Relaxation rate of a birth–death process with mate-limited reproduction

A count n = 0, 1, 2, … rises by one at rate b(n) = 20/(n² + 1) + 2n²/(n + 3) (cooperatively repressed production + mate-limited reproduction) and falls by one at rate d(n) = 6n (decay). Bound the generator's gap Δ, with no cut-off on n.

Bounds are rounded outwards (lower ones down, upper ones up), and the constant B in Hardy's inequality is rounded up. Percentages come from the printed bounds.

For any observable f, the differences f(n+1) − f(n) decay under a tridiagonal matrix whose row n is −d(n), a(n) = b(n) + d(n+1), −b(n+1). Constants drop out, so its lowest level is Δ. A positive trial vector with successive ratios v(n) gives Chen's Barta-type bound Δ ≥ inf κ(n), κ = a(n) − d(n)/v(n−1) − b(n+1)v(n).
With v = 1, κ = (4n⁶ + 36n⁵ + 134n⁴ + 264n³ + 562n² + 808n + 372)/[(n + 3)(n + 4)(n² + 1)(n² + 2n + 2)], and runs 15.5, 10.9, 6.6, 5.25, 4.73, 4.48, …. Its infimum is the limit n → ∞, so Δ ≥ 4.
With v = 3/2, κ = (n⁷ + 15n⁶ + 74n⁵ + 184n⁴ + 259n³ + 475n² + 766n + 246)/[(n + 3)(n + 4)(n² + 1)(n² + 2n + 2)], and runs 10.25, 10.1, 8.1, 8.38, 9.22, 10.2, …. Its least value is at n = 2, so Δ ≥ 81/10.

From π(n+1)/π(n) = b(n)/d(n+1), the equilibrium π runs 0.119, 0.397, 0.348, 0.108, 0.023, 0.0043, …, with median 1. Hardy's inequality gives Δ ≥ 1/(4B), where B is the largest product of a tail's probability and the resistance Σ1/(πb) between it and the median. From the unrounded π, the largest on each side are 1/b(0) = 1/20 for n = 0 and 0.4836 × 0.2398 for n ≥ 2. So Δ ≥ 1/(4 × 0.116) ≥ 2.15.

To force κ ≥ x, take p(n) = b(n+1)v(n) from the pivots p(n) = a(n) − x − b(n)d(n)/p(n−1):
n | b | d | a | p at x = 9.1, rounded down | at 9.2, up
0 | 20 | 0 | 26 | 16.9 | 16.8
1 | 10.5 | 6 | 22.5 | 9.67 | 9.55
2 | 5.6 | 12 | 23.6 | 7.55 | 7.37
3 | 5 | 18 | 29 | 7.97 | 7.59
4 | 684/119 | 24 | 4254/119 | 9.33 | 8.38
5 | 365/52 | 30 | 2237/52 | 11.3 | 8.7
6 | 316/37 | 36 | 1870/37 | 14.2 | 6.01
7 | 10.2 | 42 | 58.2 | – | −22.2
As p(6) ≥ (4/3)b(7), continue with v = 4/3. Then κ(7 + j) − 9.1 ≥ (25j⁷ + 1337j⁶ + 29957j⁵ + 363263j⁴ + 2558628j³ + 10357110j² + 21894600j + 17960000)/[30(j + 11)(j + 10)(j² + 16j + 65)(j² + 14j + 50)] ≥ 0, so Δ ≥ 9.1. The pivot −22.2 shows that a finite block has a level at or below 9.2, so Δ ≤ 9.2.

The same two tests, with x optimized:
pivots kept | tail v | Δ ≥ | Δ ≤ | width over the best upper bound | seconds
2 | 14/9 | 8.10 | 16.2 | 89% | 0.4
4 | 13/9 | 8.99 | 10.5 | 17% | 0.4
6 | 9/7 | 9.118 | 9.37 | 2.8% | 0.4
9 | 7/6 | 9.13532 | 9.151 | 0.17% | 0.4
11 | 8/7 | 9.13560 | 9.1379 | 0.025% | 0.4
13 | 10/9 | 9.13566 | 9.13596 | 0.0033% | 0.4
15 | 11/10 | 9.13566 | 9.13571 | <0.001% | 0.4

So 9.13566 ≤ Δ ≤ 9.13571, a width of under 0.001% of the upper bound. Hardy reaches 24% of that bound, and v = 3/2 reaches 89%. The test function n has ⟨b⟩/Var n ≈ 9.21/0.914, about 1.10 times that bound (uncertified).